One electron on the bare nuclei of C₅H₅NO₂ (SMILES O=CNc1ccco1)

The 13 nuclei of C₅H₅NO₂ are fixed by this idealized Z-matrix, in bohr and degrees:
O1
C2 O1 2.3
N3 C2 2.6 O1 129
C4 N3 2.6 C2 123 O1 0
C5 C4 2.6 N3 135 C2 0
C6 C5 2.7 C4 106 N3 180
C7 C6 2.6 C5 106 C4 0
O8 C7 2.55 C6 110 C5 0
H9 C2 2.1 O1 121 N3 180
H10 N3 1.9 C2 121 O1 180
H11 C5 2.05 C4 126 N3 0
H12 C6 2.05 C5 128 C4 180
H13 C7 2.05 C6 134 C5 180
One nonrelativistic electron in ℝ³ has H = −½Δ − Σ Zᵢ/rᵢ in atomic units. We enclose the deepest levels of this ion, C₅H₅NO₂⁵⁷⁺.

Bounds are rounded outwards (lower ones down, upper ones up). Percentages come from the printed numbers.

Near a nucleus Z, the other 12 attract by Φ + U₁ + U₂ + …, where the multipole Uₗ has the angular mean square (Mₗrˡ)²/(2l+1), so M₁ is the field. Its 1s level should be near e = −Z²/2 − Φ. Distances are shown rounded, but all sums use them unrounded.
O1: Φ = 6/2.3 + 7/4.42 + 6/5.48 + 6/5.73 + 6/8.43 + 6/9.41 + 8/7.995 + 1/3.83 + 1/6.08 + 1/4.85 + 1/9.87 + 1/11.4 ≈ 9.504, so e ≈ −41.504. The fields, 1.1 from C2, 0.36 from N3, 0.20 from C4, 0.18 from C5 and 8 more, combine to M₁ = 1.96; M₂ = 0.558 and M₃ = 0.221.
C2: Φ = 8/2.3 + 7/2.6 + 6/4.57 + 6/5.86 + 6/8.38 + 6/8.70 + 8/6.80 + 1/2.1 + 1/3.93 + 1/5.78 + 1/10.1 + 1/10.6 ≈ 12.186, so e ≈ −30.186. The fields, 1.5 from O1, 1.0 from N3, 0.29 from C4, 0.23 from H9 and 8 more, combine to M₁ = 1.58; M₂ = 0.804 and M₃ = 0.398.
N3: Φ = 8/4.42 + 2×6/2.6 + 6/4.80 + 6/6.82 + 6/6.53 + 8/4.35 + 1/3.86 + 1/1.9 + 1/5.65 + 1/8.79 + 1/8.22 ≈ 12.507, so e ≈ −37.007. The fields, 0.89 from C2, 0.89 from C4, 0.42 from O8, 0.41 from O1 and 8 more, combine to M₁ = 1.33; M₂ = 0.638 and M₃ = 0.282.
C4: Φ = 8/5.48 + 6/4.57 + 7/2.6 + 6/2.6 + 6/4.23 + 6/4.13 + 8/2.56 + 1/6.30 + 1/3.83 + 1/4.15 + 1/6.23 + 1/6.02 ≈ 14.759, so e ≈ −32.759. The fields, 1.2 from O8, 1.0 from N3, 0.89 from C5, 0.35 from C7 and 8 more, combine to M₁ = 0.401; M₂ = 0.810 and M₃ = 0.342.
C5: Φ = 8/5.73 + 6/5.86 + 7/4.80 + 6/2.6 + 6/2.7 + 6/4.23 + 8/4.22 + 1/7.90 + 1/6.35 + 1/2.05 + 1/4.28 + 1/6.27 ≈ 12.883, so e ≈ −30.883. The fields, 0.89 from C4, 0.82 from C6, 0.45 from O8, 0.33 from C7 and 8 more, combine to M₁ = 1.66; M₂ = 0.554 and M₃ = 0.222.
C6: Φ = 8/8.43 + 6/8.38 + 7/6.82 + 6/4.23 + 6/2.7 + 6/2.6 + 8/4.22 + 1/10.3 + 1/7.95 + 1/4.28 + 1/2.05 + 1/4.29 ≈ 11.712, so e ≈ −29.712. The fields, 0.89 from C7, 0.82 from C5, 0.45 from O8, 0.33 from C4 and 8 more, combine to M₁ = 1.88; M₂ = 0.517 and M₃ = 0.225.
C7: Φ = 8/9.41 + 6/8.70 + 7/6.53 + 6/4.13 + 6/4.23 + 6/2.6 + 8/2.55 + 1/10.4 + 1/7.05 + 1/6.23 + 1/4.15 + 1/2.05 ≈ 12.053, so e ≈ −30.053. The fields, 1.2 from O8, 0.89 from C6, 0.35 from C4, 0.33 from C5 and 8 more, combine to M₁ = 2.04; M₂ = 0.596 and M₃ = 0.292.
O8: Φ = 8/7.995 + 6/6.80 + 7/4.35 + 6/2.56 + 2×6/4.22 + 6/2.55 + 1/8.20 + 1/4.56 + 2×1/6.19 + 1/3.91 ≈ 11.956, so e ≈ −43.956. The fields, 0.92 from C7, 0.92 from C4, 0.37 from N3, 0.34 from C6 and 8 more, combine to M₁ = 1.96; M₂ = 0.556 and M₃ = 0.238.

Cutting space into disjoint balls and their exterior, with Neumann conditions, lowers every level. For a nucleus alone in a ball of radius d, the slopes of hydrogen's regular s and p solutions at Zd give floors, in units of Z²: O (d = 0.7) has its first two levels above −0.503×64 and −0.181×64; N (d = 0.8) has its first two levels above −0.503×49 and −0.181×49; C (d = 0.8) has its first two levels above −0.509×36 and −0.193×36; H (d = 0.6) has no level under −2.557. In C4's ball the others attract by at most Σ Z/(distance − 0.8) ≈ 8/4.68 + 6/3.77 + 7/1.8 + 6/1.8 + 6/3.43 + 6/3.33 + 8/1.76 + 1/5.50 + 1/3.03 + 1/3.35 + 1/5.43 + 1/5.22, which rounds up to 19.9. The exterior's potential is harmonic, so it is lowest on some ball's surface. For each ball, here are that attraction, the floors under its first two levels, and the floor under the potential on its surface.
ball | others | first | second | surface
O1 | 11.6 | −43.8 | −23.2 | −23.1
C2 | 16.4 | −34.8 | −23.4 | −23.9
N3 | 16.4 | −41.1 | −25.3 | −25.2
C4 | 19.9 | −38.3 | −26.9 | −27.4
C5 | 16.8 | −35.2 | −23.8 | −24.3
C6 | 15.3 | −33.7 | −22.3 | −22.8
C7 | 16.0 | −34.4 | −23.0 | −23.5
O8 | 15.0 | −47.2 | −26.6 | −26.5
H10 (the worst H) | 16.0 | −18.6 | – | −17.7
So at most 8 levels lie under ρ = −27.4, set by C4's surface, and the ground energy is at least −47.2, against −1682 for the united atom.

With that count, Temple's lower bound lies about σ²/(−27.4 − e) under the energy of a trial function with variance σ². A plain 1s has σ² ≈ M₁²/Z² + 9M₂²/2Z⁴ + 45M₃²/Z⁶. The factor 1 + Σ Uₗ(1/(lZ²) + r/((l+1)Z)), over l ≤ L, cancels those multipoles and gains about 9M₁²/4Z⁴ + 15M₂²/2Z⁶ + 525M₃²/8Z⁸.
O1: σ² ≈ 1.96²/64 + 0.558²/910 + 0.221²/5825 ≈ 0.060, and with every remainder bounded it is at most 0.061, costing 0.061/14.1 = 0.0043. Polarizing gains 0.0021 + 8.9×10⁻⁶ + 1.9×10⁻⁷, and leaves σ² ≤ 0.00051, 4.8×10⁻⁵, 3.6×10⁻⁵ for L = 1, 2, 3.
C2: σ² ≈ 1.58²/36 + 0.804²/288 + 0.398²/1037 ≈ 0.072, and with every remainder bounded it is at most 0.073, costing 0.073/2.79 = 0.026. Polarizing gains 0.0043 + 0.00010 + 6.2×10⁻⁶, and leaves σ² ≤ 0.0028, 0.00045, 0.00022 for L = 1, 2, 3.
N3: σ² ≈ 1.33²/49 + 0.638²/534 + 0.282²/2614 ≈ 0.037, and with every remainder bounded it is at most 0.037, costing 0.037/9.61 = 0.0039. Polarizing gains 0.0017 + 2.6×10⁻⁵ + 9.1×10⁻⁷, and leaves σ² ≤ 0.00087, 6.4×10⁻⁵, 2.6×10⁻⁵ for L = 1, 2, 3.
C4: σ² ≈ 0.401²/36 + 0.810²/288 + 0.342²/1037 ≈ 0.0069, and with every remainder bounded it is at most 0.0070, costing 0.0070/5.36 = 0.0013. Polarizing gains 0.00028 + 0.00011 + 4.6×10⁻⁶, and leaves σ² ≤ 0.0026, 0.00015, 1.9×10⁻⁵ for L = 1, 2, 3.
C5: σ² ≈ 1.66²/36 + 0.554²/288 + 0.222²/1037 ≈ 0.078, and with every remainder bounded it is at most 0.079, costing 0.079/3.48 = 0.023. Polarizing gains 0.0048 + 4.9×10⁻⁵ + 1.9×10⁻⁶, and leaves σ² ≤ 0.0017, 0.00028, 0.00022 for L = 1, 2, 3.
C6: σ² ≈ 1.88²/36 + 0.517²/288 + 0.225²/1037 ≈ 0.099, and with every remainder bounded it is at most 0.100, costing 0.100/2.31 = 0.043. Polarizing gains 0.0061 + 4.3×10⁻⁵ + 2.0×10⁻⁶, and leaves σ² ≤ 0.0018, 0.00038, 0.00032 for L = 1, 2, 3.
C7: σ² ≈ 2.04²/36 + 0.596²/288 + 0.292²/1037 ≈ 0.12, and with every remainder bounded it is at most 0.12, costing 0.12/2.65 = 0.045. Polarizing gains 0.0072 + 5.7×10⁻⁵ + 3.3×10⁻⁶, and leaves σ² ≤ 0.0023, 0.00057, 0.00046 for L = 1, 2, 3.
O8: σ² ≈ 1.96²/64 + 0.556²/910 + 0.238²/5825 ≈ 0.060, and with every remainder bounded it is at most 0.061, costing 0.061/16.6 = 0.0037. Polarizing gains 0.0021 + 8.8×10⁻⁶ + 2.2×10⁻⁷, and leaves σ² ≤ 0.00042, 4.7×10⁻⁵, 3.4×10⁻⁵ for L = 1, 2, 3.

Lehmann's method treats the 8 functions together: if (H−λ)(H−ρ) is negative on the span of m of them, m levels lie between λ and ρ. Terms between sites are bounded by Cauchy–Schwarz. This and Ritz's upper bounds take 1.4 s of interval arithmetic. The table has each level's enclosure without polarization, its widths before rounding as L grows, and the best enclosure.
level | near | L=0 | widths at L=1, 2, 3 | best | width/Φ
1 | O8 | [−43.9600, −43.9562] | 3×10⁻⁵, 3×10⁻⁶, 2×10⁻⁶ | [−43.958369, −43.958366] | 3×10⁻⁵%
2 | O1 | [−41.5082, −41.5038] | 4×10⁻⁵, 3×10⁻⁶, 2×10⁻⁶ | [−41.505961, −41.505957] | 4×10⁻⁵%
3 | N3 | [−37.0113, −37.0074] | 9×10⁻⁵, 6×10⁻⁶, 2×10⁻⁶ | [−37.009143, −37.009139] | 3×10⁻⁵%
4 | C4 | [−32.7609, −32.7594] | 0.0005, 3×10⁻⁵, 4×10⁻⁶ | [−32.759894, −32.759889] | 3×10⁻⁵%
5 | C5 | [−30.906, −30.883] | 0.0005, 7×10⁻⁵, 6×10⁻⁵ | [−30.88828, −30.88822] | 0.0005%
6 | C2 | [−30.212, −30.185] | 0.001, 0.0002, 7×10⁻⁵ | [−30.19009, −30.19000] | 0.0007%
7 | C7 | [−30.098, −30.053] | 0.0009, 0.0002, 0.0002 | [−30.0607, −30.0604] | 0.002%
8 | C6 | [−29.756, −29.712] | 0.0007, 0.0002, 0.0001 | [−29.7186, −29.7184] | 0.002%

The O levels spread over at least 2.45, from O8 up to O1. The C levels spread over at least 3.04, from C4 up to C6. To more digits C7's e is in [−30.0531905, −30.0531904], so level 7 lies between 0.00720 and 0.00751 below it. The balls' −47.2 was 7.4% too low.